Barta bounds for the 7hφ level of SiH¹⁴⁺ at R = 0.8

An electron in ℝ³ has H = −½Δ − 14/r_A − 1/r_B in atomic units, with A and B fixed 0.8 apart. With ξ = (r_A+r_B)/0.8 and η = (r_B−r_A)/0.8, 7hφ is ρ³e^(3iφ)f(ξ)g(η), in cylindrical ρ and φ, where f has one node and g has 2 nodes. We enclose its energy E without any integral.

Bounds are rounded outwards (lower ones down, upper ones up). Gaps come from the printed bounds.

For E = −(25/8)p², 2r_Ar_B(H−E) acts on fg as the sum of
X = −(ξ²−1)∂² − 8ξ∂ + p²(ξ²−1) − 12ξ and Y = −(1−η²)∂² + 8η∂ + p²(1−η²) − 10.4η.
X's second eigenvalue α and Y's third β grow with p and cancel at 7hφ, so α + β ≥ 0 at some p proves E ≥ −(25/8)p². Barta's inequality, applied between the nodes, keeps them within the ranges of Xf/f and Yg/g for trial functions with the right numbers of nodes. These ratios have poles unless Xf and Yg vanish at the nodes.

From below, take p = 0.8575, t = (ξ−1)/(ξ+1) in [0,1), and f = (ξ+1)^(2.9971) e^(−0.8575ξ)h(t). Then Xf/f has the term (1.715×6.9971 − 12)ξ ≥ 0.0000265, and the rest is −17.1284 − 17.9739t − [t(1−t)²h″ + (4 + 0.5642t − 7.9942t²)h′]/h. Put h = (t−0.7512)exp(∫v dt) with v = ℓ + (t−0.7512)(−0.472), where ℓ ≈ 0.9388 has the least degree that makes Xf vanish at 0.7512. That makes the rest
−16.9772 − 6.7335t + 10.4630t² − 6.6948t³ + 1.6665t⁴ − 0.2228t⁵,
whose turning and end values are −16.9772 at t = 0, −18.5003 at 0.64, −18.4806 at 0.88 and −18.4988 at 1. Adding the ξ term's 0.0000265, α ≥ −18.501.
Put g = (η+0.1687)(η−0.4718)exp(∫v dη) with v = ℓ + (η+0.1687)(η−0.4718)(0.0001), where ℓ ≈ 0.8666 − 0.0007η has the least degree that makes Yg vanish at −0.1687 and 0.4718. Then Yg/g = 0.7353 − 10.4η − 0.7353η² − (1−η²)(0.7503 − 0.0010η + 0.0002η² − (1×10⁻⁷)η³ + (1×10⁻⁸)η⁴) + 8η(0.8666 − 0.0007η + 0.0001η²) − (−18.5277 − 3.4656η + 0.0027η² − 0.0004η³), the last bracket coming from differentiating the factor (η+0.1687)(η−0.4718). That is
18.5128 − 0.0007η + 0.0065η² + 0.0002η³ + 0.0002η⁴ − (1×10⁻⁷)η⁵ + (1×10⁻⁸)η⁶,
whose turning and end values are 18.5199 at η = −1, 18.5127 at 0.05 and 18.5189 at 1. So β ≥ 18.512, α + β ≥ 0.011, and E ≥ −(25/8)(0.8575)² ≥ −2.2979. Here and below, coefficients are shown rounded, but each step and value uses the exact ones.

From above, take p = 0.8563, and f = (ξ+1)^(3.0068) e^(−0.8563ξ)h(t). Then Xf/f has the term (1.7126×7.0068 − 12)ξ ≤ −0.00015432, and the rest is −17.1766 − 18.0612t − [t(1−t)²h″ + (4 + 0.5884t − 8.0136t²)h′]/h. Put h = (t−0.75176)exp(∫v dt) with v = ℓ + (t−0.75176)(−0.9763), where ℓ ≈ 0.9336 has the least degree that makes Xf vanish at 0.75176. That makes the rest
−18.5258 − 4.6446t + 15.0292t² − 15.1404t³ + 5.1623t⁴ − 0.9532t⁵,
whose turning and end values are −18.5258 at t = 0, −18.9698 at 0.22, −18.5263 at 0.71 and −19.0725 at 1. Adding the ξ term's −0.00015432, α ≤ −18.525.
Put g = (η+0.1687)(η−0.4718)exp(∫v dη) with v = ℓ + (η+0.1687)(η−0.4718)(0.0002), where ℓ ≈ 0.8666 − 0.0007η has the least degree that makes Yg vanish at −0.1687 and 0.4718. Then Yg/g = 0.7332 − 10.4η − 0.7332η² − (1−η²)(0.7502 − 0.0009η + 0.0003η² − (3×10⁻⁷)η³ + (4×10⁻⁸)η⁴) + 8η(0.8666 − 0.0007η + 0.0002η²) − (−18.5278 − 3.4652η + 0.0028η² − 0.0008η³)
= 18.5108 − 0.0013η + 0.0080η² + 0.0015η³ + 0.0003η⁴ − (3×10⁻⁷)η⁵ + (4×10⁻⁸)η⁶,
whose turning and end values are 18.5189 at η = −1, 18.5108 at 0.08 and 18.5194 at 1. So β ≤ 18.520, α + β ≤ −0.005, and E ≤ −(25/8)(0.8563)² ≤ −2.2914.

At p = 0.8575, α's floor −18.501 becomes −23.18 with the node 0.7512 at 0.7412, −23.46 with the node 0.7512 at 0.7612 and −18.58 without the coefficient −0.472. At p = 0.8575, β's floor 18.512 becomes 15.45 with the node −0.1687 at −0.2187, 9.51 with the node −0.1687 at −0.1187, 8.13 with the node 0.4718 at 0.4218, 14.29 with the node 0.4718 at 0.5218 and 18.512 without the coefficient 0.0001. Without (ξ+1)^(2.9971), Xf/f would fall like −5.14ξ and give no bound.

Tuning p, the nodes and the polynomials in the two exponents, of the listed degrees in t and η, gives these bounds on E. It starts from a fit to the finite-difference results below. The slack is how far the floors lie under α and β at the true p.
degrees | lower | upper | gap/(−E) | slack under α, β | time
1, 2 | −2.31 | −2.18 | 5.7% | 0.08, 0.0004 | 60 ms
1, 3 | −2.31 | −2.18 | 5.7% | 0.08, 1×10⁻⁵ | 70 ms
2, 4 | −2.2970 | −2.2922 | 0.21% | 0.01, 1×10⁻⁶ | 80 ms
2, 5 | −2.2970 | −2.2922 | 0.21% | 0.01, <10⁻⁶ | 80 ms
3, 6 | −2.29621 | −2.29552 | 0.030% | 0.0007, <10⁻⁶ | 0.1 s
4, 8 | −2.296179 | −2.296140 | 0.0017% | 0.0002, <10⁻⁶ | 0.1 s
5, 10 | −2.2961698 | −2.2961624 | 0.00032% | 1×10⁻⁵, <10⁻⁶ | 0.2 s

Finite differences, uncertified, give E ≈ −2.29617 and α = −β ≈ −18.51, with f vanishing at t ≈ 0.751 and g vanishing at η ≈ −0.169 and 0.472.